Raising a 2-RDM bound without knowing the answer: 8 electrons in 7 orbitals of aminocarbene with its N–C–H3 angle at 80°

Aminocarbene (CH₃N, SMILES [CH]N), with its N–C–H3 angle set to 80°. Bond lengths in Å: C–N 1.30; N–H4 1.03; N–H5 1.01. We keep 8 electrons in 7 localized RHF/def2-SVP orbitals, and freeze the other 8. Filled in the mean field: 1 = σ(N–H4), 2 = σ(N–H5), 3 = π(C–N), 4 = sp(C). Empty: 5 = π*(C–N), 6 = σ*(N–H4), 7 = σ*(N–H5).

H = Σ h_pq E_pq + ½ Σ (pq|rs)(E_pq E_rs − δ_qr E_ps), where E_pq = a_p†a_q + b_p†b_q, and a and b annihilate up and down electrons. Our bounds are for this finite model, defined by these rounded integrals, with h_pq = h_qp, (pq|rs) = (qp|rs) = (rs|pq) and all others zero. Repulsion integrals under 12 were replaced by their mean field. All energies are in millihartree.
h11 = −4054, h22 = −4076, h33 = −3700, h44 = −2751, h55 = −2895, h66 = −2930, h77 = −2938, h12 = −174, h14 = 53, h16 = −579, h17 = −49, h24 = −3, h26 = −19, h27 = −571, h35 = 386, h46 = 9, h47 = −37, h67 = 23
(11|11) = 779, (11|22) = 481, (11|33) = 509, (11|44) = 247, (11|55) = 354, (11|66) = 680, (11|77) = 455, (22|22) = 776, (22|33) = 510, (22|44) = 267, (22|55) = 359, (22|66) = 452, (22|77) = 680, (33|33) = 569, (33|44) = 333, (33|55) = 445, (33|66) = 468, (33|77) = 471, (44|44) = 623, (44|55) = 506, (44|66) = 243, (44|77) = 257, (55|55) = 558, (55|66) = 335, (55|77) = 339, (66|66) = 661, (66|77) = 428, (77|77) = 661
(12|12) = 22, (13|13) = 39, (15|15) = 14, (16|16) = 167, (17|17) = 22, (23|23) = 36, (25|25) = 13, (26|26) = 20, (27|27) = 167, (35|35) = 102, (36|36) = 19, (37|37) = 18, (45|45) = 70, (67|67) = 20
(11|12) = 22, (11|16) = 60, (11|26) = 29, (11|27) = 125, (11|35) = −124, (11|46) = −31, (11|47) = 13, (22|12) = 24, (22|16) = 121, (22|17) = 32, (22|24) = −18, (22|27) = 60, (22|35) = −120, (22|47) = 13, (33|16) = 121, (33|27) = 121, (33|35) = −93, (33|67) = −20, (44|16) = 38, (44|26) = −13, (44|27) = 29, (44|35) = 88, (44|46) = 41, (44|47) = −17, (44|67) = −17, (55|16) = 73, (55|27) = 71, (55|35) = 50, (55|46) = 19, (55|67) = −19, (66|12) = 12, (66|16) = 17, (66|26) = 22, (66|27) = 118, (66|35) = −107, (66|46) = −31, (77|12) = 13, (77|16) = 117, (77|17) = 23, (77|24) = −15, (77|27) = 22, (77|35) = −106, (77|47) = 16
(12|16) = 12, (12|17) = 18, (12|26) = 17, (12|27) = 14, (12|35) = −13, (12|67) = 15, (13|15) = −22, (13|23) = 17, (13|36) = 22, (13|56) = −15, (14|16) = −13, (15|36) = −14, (16|27) = 58, (16|35) = −45, (16|67) = −12, (17|26) = 13, (17|67) = 18, (23|25) = −21, (23|37) = 21, (23|57) = −14, (25|37) = −13, (26|67) = 17, (27|35) = −47, (34|45) = 26, (35|46) = 15, (36|56) = −12, (37|57) = −12

We want a good lower bound on the energy E of the lowest singlet, and will compare with a trial state only at the end. The variational 2-RDM (two-electron reduced density matrix) lower bound, or bootstrap, is a semidefinite program. Its unknowns are the one- and two-body moments (expectation values), and it minimizes ⟨H⟩ under conditions that the true state meets. The moments that it finds, the minimizer, need not be those of any state. They can be taken real, and averaged over spin rotations and the changes of orbitals' signs that leave H unchanged. We start with the sum rules ⟨N⟩ = 8, ⟨E_pq N⟩ = 8⟨E_pq⟩ and ⟨S²⟩ = 0, and with ⟨O†O⟩ ≥ 0 for every O that removes two electrons (the P condition), adds two (Q) or moves one (G). At each step we try further conditions, going on to larger ones, up to a limit, if none gains much. We shortlist them by their results, and from that list keep the cheapest that gains at least three quarters as much as the best.

For orbital 1, say, α1 = a1†a1, β1 = b1†b1, α1′ = 1 − α1, n1 = E11, m1 = 2 − n1, S1 is its spin, and z1, s1 and d1 project on zero, single and double occupation. Numbers are computed in floating point unless they are called proved. Proved bounds are rounded outwards. Unproved energies and gains can be off by 1 in their last digit, as we round them so that they add up. Working uses the printed numbers, an expectation value given without working uses the unrounded moments, and a 0 may be a small number rounded.

Step 1. P, Q and G give −17286.239. We show a few of the moments, rounded, in units of 10⁻⁴.
moment | meaning | minimizer
n5 | electrons in π*(C–N) | 632
m3 | holes in π(C–N) | 339
m4 | holes in sp(C) | 332
m4n5 | holes in sp(C) times electrons in π*(C–N) | 638
m3n5 | holes in π(C–N) times electrons in π*(C–N) | 595
m1n6 | holes in σ(N–H4) times electrons in σ*(N–H4) | 396
S3·S5 | spin correlation of π(C–N) and π*(C–N) | −62
S5·S7 | spin correlation of π*(C–N) and σ*(N–H5) | −40
S5·S6 | spin correlation of π*(C–N) and σ*(N–H4) | −36
E54² | a pair from sp(C) to π*(C–N) | −2197
E53² | a pair from π(C–N) to π*(C–N) | −2105
E61² | a pair from σ(N–H4) to σ*(N–H4) | −1849

Erdahl's T1 condition is ⟨O†O + OO†⟩ ≥ 0 for any sum O of products of three annihilators. The three-body terms cancel. T2 is like T1, but for products of a creator followed by two annihilators. The negative eigenvalues of the whole T1 matrix, over spin orbitals, add up to −1006 in those units, with most weight on products of the orbitals 136 (11%), 237 (10%), 455 (7%) and 146 (7%). Those of T2 add up to −6528, led by 3†45 (3%), 5†16 (3%), 3†35 (2%) and 5†27 (2%).

To find the numbered tests, we scan thousands of simple inequalities at the minimizer, and pick a few that it breaks, favouring short ones with a large estimated gain.

(1) The spin of π(C–N) can couple to σ*(N–H4) only while that holds one electron, and S3·S6 is −¾ in a singlet and ¼ in a triplet. So S3·S6 ≤ ¼ s6.
⟨¼ s6 − S3·S6⟩ = ¼(46) − 26 = −14.5, which is impossible.

(2) W = 3 S5·S7 + 2 S2·S7 vanishes unless σ*(N–H5) has an unpaired electron. If only orbital 5 has one too, W ≥ −9/4, and if only 2 has, W ≥ −3/2. If both have, W is 5/4 in the quartet and −5/4 ± ½√7 in the doublets. So, rounding down, W ≥ −(21/8) s7.
⟨(21/8) s7 + 3 S5·S7 + 2 S2·S7⟩ = (21/8)(39) + 3(−40) + 2(−21) ≈ −60, which is impossible.

(3) X = α5 + β5 − α3′ − α4′ takes integer values, so X(X − 1) ≥ 0.
⟨½X(X − 1)⟩ = ⟨α3′ + α4′ + α3′α4′ − α3′α5 − α3′β5 − α4′α5 − α4′β5 + α5β5⟩ = 170 + 166 + 17 − 169 − 128 − 160 − 159 + 240 = −23, which is impossible.

Braces limit O to some orbitals. Three sets in braces give the orbitals for each of O's three factors. Doublet or quartet limits O to that spin. We can ask that a few orbitals have a positive reduced density matrix, with only the electron numbers and spins that the other orbitals can complete. Its higher moments are new unknowns, shared with any other condition on those orbitals.
A condition's cost is its number of Lagrange multipliers: one for an equation or inequality, and r(r + 1)/2 for each spin block with r rows, which makes 3724 for P, Q and G. Its least eigenvalue is that of its matrix at the current minimizer, in the moments' units, with a row for each distinct product of operators. Its gain is the rise in the bound when we add it and solve again. A density matrix has a row for each allowed state. Higher moments are chosen to make the least eigenvalue as large as possible, even where kept conditions share them.
To search for good orbitals for a type of condition, we estimate the gains of many choices, solve with up to three of the most promising, and list the best. Other candidates may just take the orbitals of a numbered test. In all we solve with 14 conditions, and list 8.
condition | cost | least eigenvalue | gain
(1) alone | 1 | – | 0.084
(3) alone | 1 | – | 0.324
(2) alone | 1 | – | 0.084
density matrix of {3,6} | 15 | −7.2 | 0.084
density matrix of {3,4,5} | 105 | −2.1 | 0.637
T1 on {1,3,4,5} | 220 | −36 | 0.562
T1 on {1,2}{6,7}{1,3,6,7} | 289 | −33 | 0.784
quartet T2 on {2,3,5,7} | 300 | −25 | 0.836
We keep the density matrix of {3,4,5}, and the bound rises to −17285.602.

Step 2. From here on we mostly pick moments that have changed a lot, or that a test below depends on.
moment | meaning | last minimizer | minimizer
n6 | electrons in σ*(N–H4) | 235 | 225
n7 | electrons in σ*(N–H5) | 221 | 211
m3m4 | holes in π(C–N) times holes in sp(C) | 115 | 27
S3·S4 | spin correlation of π(C–N) and sp(C) | −35 | −5
E72² | a pair from σ(N–H5) to σ*(N–H5) | −1788 | −1804

The negative eigenvalues of T1 add up to −869, led by 126 (9%), 127 (8%), 136 (7%) and 156 (7%). Those of T2 add up to −5164, led by 5†16 (2%), 6†27 (2%), 7†16 (2%) and 4†16 (2%).

(4) This tests the amplitude for moving two electrons from σ(N–H4) and σ*(N–H4) to σ(N–H5) and σ*(N–H5) with the T1 operators u = a1a2b6, v = a2b2a7 and w = a3b3a7, writing (u,v) for ⟨u†v + vu†⟩.
(u,u) = ⟨α1α2β6 + α1′α2′β6′⟩ = ⟨β6 + α1′α2′ − α1′β6 − α2′β6⟩ = 112 + 7 − 93 − 26 = 0
(v,v) = ⟨α2β2α7 + α2′β2′α7′⟩ = ⟨α7 + α2′β2′ − α2′α7 − β2′α7⟩ = 106 + 86 − 102 − 88 = 2
(w,w) = ⟨α3β3α7 + α3′β3′α7′⟩ = ⟨α7 + α3′β3′ − α3′α7 − β3′α7⟩ = 106 + 124 − 16 − 23 = 191
(u,v) = ⟨a7†b2†b6a1⟩ = −11
(u,w) = 0
(v,w) = ⟨a3†b3†b2a2⟩ = 27
For O = 6u + 6v − w, (O,O) = 36(0) + 36(2) + 191 + 72(−11) − 12(0) − 12(27) = −853, which is impossible.

(5) X = α2′ + α6 − α7 takes integer values, so X(X − 1) ≥ 0.
⟨½X(X − 1)⟩ = ⟨α7 + α2′α6 − α2′α7 − α6α7⟩ = 106 + 21 − 102 − 32 = −7, which is impossible.

T2′ extends T2 by letting each of its two squares add its own single annihilators, on any of the same orbitals, to O. A triangle inequality says that the probabilities of an occupation pattern on three spin orbitals and of its opposite have a nonnegative sum. The stability condition is ⟨[O†, [H, O]]⟩ ≥ 0 for every combination O of the E_pq, which keeps N and S and so can't lower the energy.
We solve with 21 conditions, and list 11.
condition | cost | least eigenvalue | gain
(4) alone | 1 | – | 0.106
(5) alone | 1 | – | 0.031
(4) with any coefficients | 6 | −12 | 0.135
(5) for every choice of orbitals | 105 | – | 0.048
density matrix of {2,6,7} | 105 | −1.2 | 0.177
quartet T2 on {2,3,5,7} | 300 | −14 | 0.679
T1 on {1,7}{1,2,4,6}{2,4,6,7} | 573 | −18 | 0.766
T2′ on {2,6,7} | 606 | −16 | 0.141
T2 on {1,3,5}†{1,3}{1,5,6} | 681 | −17 | 0.509
all triangle inequalities | 728 | −6.8 | 0.063
stability condition | 1225 | – | 0.000
We keep quartet T2 on {2,3,5,7}, and the bound rises to −17284.923.

Step 3. The unit is now 10⁻⁵.
moment | meaning | last minimizer | minimizer
z1 | σ(N–H4) empty | 913 | 917
S1·S2 | spin correlation of σ(N–H4) and σ(N–H5) | −130 | −159
S4·S6 | spin correlation of sp(C) and σ*(N–H4) | −89 | −24
S4·S7 | spin correlation of sp(C) and σ*(N–H5) | −36 | −120
E71E62 | electrons from σ(N–H4) to σ*(N–H5) and from σ(N–H5) to σ*(N–H4) | 974 | 525

The negative eigenvalues of T1 add up to −8455, led by 126 (10%), 156 (9%), 457 (7%) and 127 (7%). Those of T2 add up to −49315, led by 5†16 (2%), 7†16 (2%), 4†16 (2%) and 3†16 (2%).

(6) The spin of σ(N–H4) can't pair fully with σ(N–H5), π(C–N) and σ*(N–H4) at once. They have spin j ≤ 3/2, and its product with a spin ½ is at least −(j + 1)/2. So S1·(S2 + S3 + S6) ≥ −(5/4) s1.
⟨(5/4) s1 + S1·S2 + S1·S3 + S1·S6⟩ = (5/4)(281) + (−159) + (−84) + (−165) ≈ −57, which is impossible.

We solve with 16 conditions, and list 8.
condition | cost | least eigenvalue | gain
(6) alone | 1 | – | 0.017
density matrix of {1,6,7} | 105 | −10 | 0.173
T1 on {1,7}{1,2,4,6}{2,4,6,7} | 573 | −201 | 0.633
T2′ on {2,6,7} | 606 | −128 | 0.084
T1 on {2,6,7}{1,2,4,6}{1,2,4,6} | 650 | −207 | 0.587
T2 on {1,2,3,4,5}†{1,3}{1,6} | 750 | −137 | 0.391
density matrix of {1,2,3,6} | 902 | −3.8 | 0.678
stability condition | 1225 | – | 0.000
We keep T1 on {1,7}{1,2,4,6}{2,4,6,7}, and the bound rises to −17284.290.

Step 4. The unit is now 10⁻⁴.
moment | meaning | last minimizer | minimizer
d5 | π*(C–N) doubly occupied | 242 | 239
m2m4 | holes in σ(N–H5) times holes in sp(C) | 100 | 59
m3n5 | holes in π(C–N) times electrons in π*(C–N) | 546 | 550
n6n7 | electrons in σ*(N–H4) times electrons in σ*(N–H5) | 134 | 84
E71E62 | electrons from σ(N–H4) to σ*(N–H5) and from σ(N–H5) to σ*(N–H4) | 53 | −12

The negative eigenvalues of T1 add up to −452, led by 156 (10%), 136 (8%), 355 (7%) and 345 (6%). Those of T2 add up to −3329, led by 3†16 (3%), 5†16 (2%), 1†16 (2%) and 4†16 (2%).

(7) This tests the amplitude for moving a pair from sp(C) to π*(C–N) with the T1 operators u = a3a5b5, v = a3a4b4, w = a3a6b6 and x = a3a7b7.
(u,u) = ⟨α3α5β5 + α3′α5′β5′⟩ = ⟨α3′ − α3′α5 − α3′β5 + α5β5⟩ = 122
(v,v) = ⟨α3α4β4 + α3′α4′β4′⟩ = ⟨1 − α3′ − α4′ − β4′ + α3′α4′ + α3′β4′ + α4′β4′⟩ = 9710
(w,w) = ⟨α3α6β6 + α3′α6′β6′⟩ = ⟨α3′ − α3′α6 − α3′β6 + α6β6⟩ = 201
(x,x) = ⟨α3α7β7 + α3′α7′β7′⟩ = ⟨α3′ − α3′α7 − α3′β7 + α7β7⟩ = 206
(u,v) = ⟨a5†b5†b4a4⟩ = −1084
(u,w) = ⟨a6†b6†b5a5⟩ = 25
(u,x) = ⟨a7†b7†b5a5⟩ = 31
(v,w) = ⟨a6†b6†b4a4⟩ = 29
(v,x) = ⟨a7†b7†b4a4⟩ = 4
(w,x) = ⟨a7†b7†b6a6⟩ = 13
For O = 9u + v − w − x, (O,O) = 81(122) + 9710 + 201 + 206 + 18(−1084) − 18(25) − 18(31) − 2(29) − 2(4) + 2(13) = −561, which is impossible.

Three-positivity is ⟨O†O⟩ ≥ 0 for every O with terms of degree one and three, with the three-body moments as new unknowns.
We solve with 19 conditions, and list 10.
condition | cost | least eigenvalue | gain
(7) alone | 1 | – | 0.074
T1 on {3}{4,5,6,7}{4,5,6,7} | 157 | −8.2 | 0.089
quartet T2 on {1,3,5,6} | 300 | −12 | 0.442
T2 on {1,3}†{5,6}{1,3,5} | 308 | −11 | 0.303
all triangle inequalities | 728 | 0.46 | 0.000
density matrix of {1,2,3,6} | 902 | −0.33 | 0.453
density matrix of {1,3,5,6} | 902 | −0.65 | 0.851
three-positivity on {1,4,6} | 1094 | −12 | 0.097
T1 on {1,6}{1,2,3,4}{1,5,6,7} | 1143 | −12 | 0.378
stability condition | 1225 | – | 0.000
We keep the density matrix of {1,3,5,6}, and the bound rises to −17283.439.

Step 5.
moment | meaning | last minimizer | minimizer
d5 | π*(C–N) doubly occupied | 239 | 232
m3 | holes in π(C–N) | 316 | 306
m1n5 | holes in σ(N–H4) times electrons in π*(C–N) | 155 | 73
n5n6 | electrons in π*(C–N) times electrons in σ*(N–H4) | 171 | 89
E61E53 | electrons from σ(N–H4) to σ*(N–H4) and from π(C–N) to π*(C–N) | 706 | 753

The negative eigenvalues of T1 add up to −417, led by 456 (8%), 355 (7%), 345 (7%) and 356 (6%). Those of T2 add up to −2411, led by 4†35 (3%), 1†45 (3%), 5†27 (2%) and 4†45 (2%).

(8) This tests the amplitude for moving a pair from sp(C) to π*(C–N) with the T1 operators u = a3a5b5, v = a2a5b7, w = a3a4b4 and x = a3a6b6.
(u,u) = ⟨α3α5β5 + α3′α5′β5′⟩ = ⟨α3′ − α3′α5 − α3′β5 + α5β5⟩ = 122
(v,v) = ⟨α2α5β7 + α2′α5′β7′⟩ = ⟨α2′ − α2′α5 − α2′β7 + α5β7⟩ = 27
(w,w) = ⟨α3α4β4 + α3′α4′β4′⟩ = ⟨1 − α3′ − α4′ − β4′ + α3′α4′ + α3′β4′ + α4′β4′⟩ = 9717
(x,x) = ⟨α3α6β6 + α3′α6′β6′⟩ = ⟨α3′ − α3′α6 − α3′β6 + α6β6⟩ = 209
(u,v) = ⟨a2†b7†b5a3⟩ = 11
(u,w) = ⟨a5†b5†b4a4⟩ = −1080
(u,x) = ⟨a6†b6†b5a5⟩ = 21
(v,w) = 0
(v,x) = 0
(w,x) = ⟨a6†b6†b4a4⟩ = 13
For O = 9u − 3v + w − x, (O,O) = 81(122) + 9(27) + 9717 + 209 − 54(11) + 18(−1080) − 18(21) − 6(0) + 6(0) − 2(13) = −387, which is impossible.

We solve with 28 conditions, and list 12. From a long list like this one we also drop some at random, but never the best of all.
condition | cost | least eigenvalue | gain
(8) alone | 1 | – | 0.024
quartet T2 on {1,2,4,7} | 300 | −6.9 | 0.046
all triangle inequalities | 728 | −0.07 | 0.000
T1 on {1,6,7}{1,2,4,6}{2,4,6,7} | 796 | −10 | 0.256
density matrix of {1,2,3,6} | 902 | −0.11 | 0.230
three-positivity on {1,4,7} | 1094 | −3.0 | 0.025
stability condition | 1225 | – | 0.000
quartet T2 on {1,2,3,5,7} | 1275 | −5.4 | 0.270
T2 on {2,3}†{1,2,3}{2,5,6,7} | 1334 | −6.7 | 0.083
density matrices of {1,2,6,7} and {2,3,5,7} | 1804 | −0.33 | 0.956
T1 on {1,2,4,5,6,7} | 2695 | −11 | 0.422
T2′ on {1,2,3,4}†{5,7}{1,2,3,4} | 3454 | −10 | 0.184
We keep the density matrices of {1,2,6,7} and {2,3,5,7}, and the bound rises to −17282.483.

Step 6.
moment | meaning | last minimizer | minimizer
m3n7 | holes in π(C–N) times electrons in σ*(N–H5) | 78 | 44
n5n7 | electrons in π*(C–N) times electrons in σ*(N–H5) | 111 | 70
n6n7 | electrons in σ*(N–H4) times electrons in σ*(N–H5) | 80 | 38
E32² | a pair from σ(N–H5) to π(C–N) | 55 | 38
E71² | a pair from σ(N–H4) to σ*(N–H5) | −156 | −205

The negative eigenvalues of T1 add up to −220, led by 355 (8%), 267 (7%), 167 (7%) and 345 (6%). Those of T2 add up to −1113, led by 5†16 (4%), 4†35 (3%), 4†45 (3%) and 4†46 (3%).

We solve with 16 conditions, and list 11.
condition | cost | least eigenvalue | gain
all triangle inequalities | 728 | 3.3 | 0.000
density matrix of {1,2,4,6} | 902 | −0.22 | 0.279
three-positivity on {1,4,6} | 1094 | −1.9 | 0.012
stability condition | 1225 | – | 0.000
T1 on {1,2,4,5,6,7} | 2695 | −5.3 | 0.161
T1 on {1,4,6,7}{1,2,5,6,7}{1,2,3,5,6,7} | 5060 | −9.3 | 0.278
three-positivity on {3,4,5,6} | 5732 | −6.1 | 0.161
all of T1 | 6958 | −12 | 0.516
T2′ on {1,2,3,4,5,6}†{1,3,4}{1,3,5,6} | 10263 | −11 | 0.233
three-positivity on {1,3,4,5,6} | 21330 | −12 | 0.484
T2 on {1,2,3,4,5,6,7}†{2,3,4,6}{1,2,3,5,6} | 28504 | −11 | 0.439
We keep all of T1, and the bound rises to −17281.967.

Step 7.
moment | meaning | last minimizer | minimizer
m1n5 | holes in σ(N–H4) times electrons in π*(C–N) | 72 | 59
n5n6 | electrons in π*(C–N) times electrons in σ*(N–H4) | 84 | 70
S4·S7 | spin correlation of sp(C) and σ*(N–H5) | −3 | 0
E31² | a pair from σ(N–H4) to π(C–N) | 42 | 36
E32² | a pair from σ(N–H5) to π(C–N) | 38 | 34

The negative eigenvalues of T2 add up to −315, led by 3†35 (5%), 4†35 (5%), 4†45 (4%) and 3†45 (4%).

We solve with 6 conditions, and list 4.
condition | cost | least eigenvalue | gain
density matrix of {3,4,5,6} | 902 | −0.07 | 0.130
three-positivity on {3,4,5,6} | 5732 | −1.4 | 0.069
three-positivity on {1,3,4,5,6} | 21330 | −5.1 | 0.245
T2′ on {1,3,4,5,6,7} | 30201 | −8.5 | 0.196
We keep three-positivity on {1,3,4,5,6}, and the bound rises to −17281.722.

We stop here, as the conditions' gains have become small next to their total so far.

How much is still missing? The bound has risen by 4.517, while the sum of T2's negative eigenvalues, in units of 10⁻⁴, has gone from −6528 to −180. But that sum can't see what T2 itself misses, so a small one doesn't mean a small gap. To know, we need an upper bound.
A configuration lists the number of electrons in each orbital. The upper bound comes from a trial state, here the lowest singlet eigenvector, at −17280.878. Its main configurations, with their weights rounded down, are 2222000 95.4%, 2220200 1.1%, 2202200 0.99%, 0222020 0.70%, 2022002 0.68%, 2112101 0.21%. So the gap was 5.361 and is now 0.844, with 84% of it closed.

These seven additions cost 31972. Leaving out each addition in turn would lose 0.000, 0.000, 0.000, 0.045, 0.373, 0.277 and 0.245. So T1 on {1,7}{1,2,4,6}{2,4,6,7}, for one, could now be dropped. For comparison, P, Q and G would leave 1.715 with all of T1 at a cost of 6958, or 0.108 with all of T2′ at a cost of 74781.

For the conditions that we kept, the Lagrange multipliers write H as a constant plus terms with nonnegative expectation values (a sum-of-squares certificate, too long to print). Rounding them and the trial state, checking in exact arithmetic and rounding the result outwards proves −17281.722 ≤ E ≤ −17280.878.
Evaluating the certificate in the trial state shows where the remaining gap is, rounded so as to add up: 0.003 in P, 0.037 in Q, 0.372 in G, 0.034 in the density matrix of {1,3,5,6}, 0.112 in the density matrices of {1,2,6,7} and {2,3,5,7}, 0.164 in all of T1 and 0.122 in three-positivity on {1,3,4,5,6}. The other conditions have under 0.001 each.